Ising model on the breathing pyrochlore lattice, with J₁, J₂, J₃, J₄, J₄′ and h

The infinite breathing pyrochlore lattice has sites (0,0,0), (2,2,0), (2,0,2), (0,2,2), repeated with periods (5,5,0), (5,0,5) and (0,5,5), with metric R² = x² + y² + z². Each site has a spin σ = ±1, and H = Σ J σᵢσⱼ − Σ h σᵢ, counting each pair once, with couplings labelled by symmetry class.

class | R² | example | pairs per site
1 | 8 | (0,0,0) to (2,2,0) | 3/2
2 | 18 | (−3,−3,0) to (0,0,0) | 3/2
3 | 38 | (0,0,0) to (5,−3,2) | 6
4 | 50 | (0,0,0) to (−5,5,0) | 3
4′ | 50 | (0,0,0) to (5,5,0) | 3

Bound the ground-state energy per site, E₀, for (J₁, J₂, J₃, J₄, J₄′, h) = (5, −2, 1, −1, 3, 1), (−6, −1, 1, 1, −1, 8) and (3, 1, 2, 3, −3, 1).

With spatial averages M = ⟨σ⟩ and C = ⟨σᵢσⱼ⟩, the energy per site is E = (3/2)J₁C₁ + (3/2)J₂C₂ + 6J₃C₃ + 3J₄C₄ + 3J₄′C₄′ − hM. An inequality that holds in every state of a small cluster can be averaged over all the cluster's symmetry images. That makes it a linear constraint on these moments in any configuration, periodic or not. Below, a, b, c, … are the values on a cluster's sites, in order, and brackets give the classes of their pairs. Each step adds a constraint that the last optimum violates, and minimizes E again. The steps were picked from a wider search, with the final certificate known.

For (5, −2, 1, −1, 3, 1), E = −M + (15/2)C₁ − 3C₂ + 6C₃ − 3C₄ + 9C₄′. Term by term, E ≥ −59/2 at the moments (M, C₁, C₂, C₃, C₄, C₄′) = (1, −1, 1, −1, 1, −1).
On the pair a (0,0,0), b (5,5,0) [in class 4′], L₁ = ⟨(1−a)(1−b)⟩ = 1 − 2M + C₄′ ≥ 0. It was −2 at the last optimum; now linear programming gives E ≥ −57/2 at (0, −1, 1, −1, 1, −1).
On the triangle a (0,0,0), b (5,5,0), c (2,0,2) [ac in class 1; bc in 3; ab in 4′], ⟨(a+b+c)²⟩ = 3 + 2C₁ + 2C₃ + 2C₄′ ≥ 1, as the sum is odd, so L₂ = 1 + C₁ + C₃ + C₄′ ≥ 0. It was −2; now E ≥ −33/2 at (0, −1, 1, 1, 1, −1).
On (5,2,−3), (0,0,0), (5,5,0) [ac in 2; ab in 3; bc in 4′], (b+c−a)² ≥ 1 gives L₃ = 1 − C₂ − C₃ + C₄′ ≥ 0. It was −2; now E ≥ −14 at (1/2, −1, 1, 0, 1, 0).
On (−3,0,−3), (0,0,0), (−5,5,0) [ab in 2; ac in 3; bc in 4], (a−b+c)² ≥ 1 gives L₄ = 1 − C₂ + C₃ − C₄ ≥ 0. It was −1; now E ≥ −77/6 at (1/3, −1, 1/3, 1/3, 1, −1/3).
On (5,−5,0), (0,0,0), (2,0,2) [bc in 1; ac in 3; ab in 4], (b+c−a)² ≥ 1 gives L₅ = 1 + C₁ − C₃ − C₄ ≥ 0. It was −4/3; now E ≥ −12 at (0, 0, 0, 0, 1, −1).
The certificate is E + 12 = (1/2)L₁ + (55/8)L₂ + (13/8)L₃ + (11/8)L₄ + (5/8)L₅ + (1 − C₄), in which no term is negative. From above, a search of periodic cells suggests σ = −1 only at (−3,−3,0), (0,0,0), (−8,2,0), (−5,5,0), (2,0,2), (0,2,2), (7,5,2), (5,7,2), (0,−5,5), (2,−3,5), (−5,0,5), (−3,2,5), (0,−3,7), (−3,0,7), (5,2,7), (2,5,7), with periods (10,10,0), (10,0,10), (0,10,10) (32-site cell). Per cell 24 of 48, 24 of 48, 96 of 192, 0 of 96 and 96 of 96 pairs are antiparallel, which matches the optimum, so E₀ = −12.
Relative to the ordering energy (a uniformly random configuration’s energy minus this one’s), 12, the gap went 146%, 138%, 38%, 17%, 6.9%, 0, and dropping one constraint reopens it to 8.3% (L₁), 88% (L₂), 13% (L₃), 15% (L₄) or 6.9% (L₅). The simpler choice of σ = −1 only where y ≡ 0, 7 mod 10 (8-site cell) has moments (0, −1/3, 1, −1/3, −1/3, −1/3), so the certificate's nonzero terms are L₁ = 2/3, L₅ = 4/3 and 1 − C₄ = 4/3, and it lies (1/2)·(2/3) + (5/8)·(4/3) + 4/3 = 5/2 above the lower bound.

For (−6, −1, 1, 1, −1, 8), E = −8M − 9C₁ − (3/2)C₂ + 6C₃ + 3C₄ − 3C₄′. With L₁ to L₅, E ≥ −61/2 at (1, 1, 1, −1, −1, 1).
On (0,0,0), (5,−3,2) [in class 3], L₆ = ⟨(1−a)(1−b)⟩ = 1 − 2M + C₃ ≥ 0. It was −2; now E ≥ −45/2 at (0, 1, 1, −1, −1, 1).
On the sites of L₂, (b+c−a)² ≥ 1 gives L₇ = 1 − C₁ + C₃ − C₄′ ≥ 0. It was −2; now E ≥ −37/2 at (1, 1, 1, 1, −1, 1).
On (0,0,0), (−5,5,0) [in class 4], L₈ = ⟨(1−a)(1−b)⟩ = 1 − 2M + C₄ ≥ 0. It was −2; now E ≥ −33/2 at (0, 1, 1, −1, −1, −1).
On (−3,−3,0), (0,0,0), (2,2,0) [bc in 1; ab in 2; ac in 4′], (a−b+c)² ≥ 1 gives L₉ = 1 − C₁ − C₂ + C₄′ ≥ 0. It was −2; now E ≥ −27/2 at (0, 1, −1, −1, −1, −1).
On (0,0,0), (−5,5,0), (−5,0,5) [all pairs in class 4], (a+b+c)² ≥ 1 gives L₁₀ = 1 + 3C₄ ≥ 0. It was −2; now E ≥ −79/6 at (1/3, 1, −1/3, −1/3, −1/3, −1/3).
On the regular tetrahedron a (0,−3,−3), b (−3,0,−3), c (−3,−3,0), d (0,0,0) [all pairs in class 2], ⟨(a+b+c+d−1)²⟩ = 5 − 8M + 12C₂ ≥ 1, so L₁₁ = 1 − 2M + 3C₂ ≥ 0. It was −2/3; now E ≥ −13 at (1/2, 1, 0, 0, 0, 0).
The certificate is E + 13 = (3/4)L₆ + (21/4)L₇ + 3L₈ + (9/4)L₉ + (1/4)L₁₁ + (3/2)(1 − C₁). Take σ = −1 only at (0,0,0), (2,2,0), (2,0,2), (0,2,2), with periods (10,0,0), (0,10,0), (0,0,10) (16-site cell). Per cell 0 of 24, 12 of 24, 48 of 96, 24 of 48 and 24 of 48 pairs are antiparallel, which matches the optimum, so E₀ = −13.
Relative to the ordering energy, 13, the gap went 135%, 73%, 42%, 27%, 3.8%, 1.3%, 0, and dropping one constraint reopens it to 50% (L₇), 27% (L₈), 17% (L₉) or 1.3% (L₁₁). Dropping just L₆ costs nothing. For general couplings the multipliers are (3h − 3J₂ − 12J₃ − 18J₄ − 6J₄′)/4 on L₆, (3J₂ + 36J₃ + 18J₄ + 6J₄′ − 3h)/4 on L₇, 3J₄ on L₈, (3J₂ + 36J₃ + 18J₄ + 18J₄′ − 3h)/4 on L₉, (3J₂ + 12J₃ + 6J₄ + 6J₄′ − h)/4 on L₁₁ and (3h − 3J₁ − 3J₂ − 36J₃ − 18J₄ − 12J₄′)/2 on (1 − C₁). Varying J₄′ alone, the proof holds for −7/6 ≤ J₄′ ≤ −3/4. Below −7/6 the structure is beaten by σ = +1 everywhere, with moments (1, 1, 1, 1, 1, 1).

For (3, 1, 2, 3, −3, 1), E = −M + (9/2)C₁ + (3/2)C₂ + 12C₃ + 9C₄ − 9C₄′. With L₁ to L₁₁, E ≥ −29 at (0, −1, −1/3, −1, −1/3, 1).
On (5,−5,0), (0,0,0), (5,0,5) [ab in 4; ac, bc in 4′], (a+b−c)² ≥ 1 gives L₁₂ = 1 + C₄ − 2C₄′ ≥ 0. It was −4/3; now E ≥ −20 at (0, −1/3, −1/3, −1, −1/3, 1/3).
On (−5,2,−3), (0,0,0), (−3,5,2) [all pairs in class 3], (a+b+c)² ≥ 1 gives L₁₃ = 1 + 3C₃ ≥ 0. It was −2; now E ≥ −15 at (1/3, −1, −1/9, −1/3, −1/3, 1/3).
On (0,0,0), (2,2,0), (2,0,2) [all pairs in class 1], (a+b+c)² ≥ 1 gives L₁₄ = 1 + 3C₁ ≥ 0. It was −2; now E ≥ −12 at (1/3, −1/3, −1/9, −1/3, −1/3, 1/3).
On the regular tetrahedron a (0,0,0), b (2,2,0), c (2,0,2), d (0,2,2) [all pairs in class 1], ⟨(a+b+c+d−1)²⟩ = 5 − 8M + 12C₁ ≥ 1, so L₁₅ = 1 − 2M + 3C₁ ≥ 0. It was −2/3, but (0, −1/3, −1/3, −1/3, −1/3, 1/3) still reaches −12.
On a (0,0,0), b (2,2,0), c (5,5,0), d (5,0,5), e (0,5,5) [ab in 1; bc in 2; bd, be in 3; cd, ce, de in 4; ac, ad, ae in 4′], ⟨(b+c+d+e−a)²⟩ = 5 − 2C₁ + 2C₂ + 4C₃ + 6C₄ − 6C₄′ ≥ 1, so L₁₆ = 2 − C₁ + C₂ + 2C₃ + 3C₄ − 3C₄′ ≥ 0. It was −2/3; now E ≥ −11 at (0, −1/3, 1/3, −1/3, −1/3, 1/3).
On a (0,−3,−3), b (−3,0,−3), c (−5,2,−3), d (−3,−3,0), e (0,0,0), f (−5,−3,2), g (0,2,2) [bc, df, eg in 1; ab, ad, ae, bd, be, de in 2; bf, bg, cd, ce, dg, ef in 3; cf, cg, fg in 4; ac, af, ag in 4′], ⟨(b+c+d+e+f+g−a)²⟩ = 7 + 6C₁ + 12C₃ + 6C₄ − 6C₄′ ≥ 1, so L₁₇ = 1 + C₁ + 2C₃ + C₄ − C₄′ ≥ 0. It was −2/3; now E ≥ −8 at (7/17, −1/17, 1/17, −3/17, −3/17, 7/17).
The certificate is E + 8 = (1/2)L₁₅ + (3/2)L₁₆ + (9/2)L₁₇. Take σ = −1 only at (0,2,−8), (2,5,−3), (0,7,−3), (0,0,0), (−8,2,0), (−3,7,0), (2,0,2), (0,5,5), with periods (5,0,5), (5,10,−5), (−5,10,5) (16-site cell). Per cell 16 of 24, 16 of 24, 48 of 96, 32 of 48 and 16 of 48 pairs are antiparallel, and the moments are (0, −1/3, −1/3, 0, −1/3, 1/3), so E₀ = −8.
Relative to the ordering energy, 8, the gap went 263%, 150%, 88%, 50%, 50%, 38%, 0, and dropping one constraint reopens it to 2.1% (L₁₅), 13% (L₁₆) or 38% (L₁₇). The simpler choice of σ = −1 only where y ≡ 2 mod 5 (4-site cell) has moments (0, −1/3, −1/3, −1/3, 1, 1), so the certificate's nonzero term is L₁₆ = 4/3, and it lies (3/2)·(4/3) = 2 above the lower bound.

The searches whose results were kept took 1 s.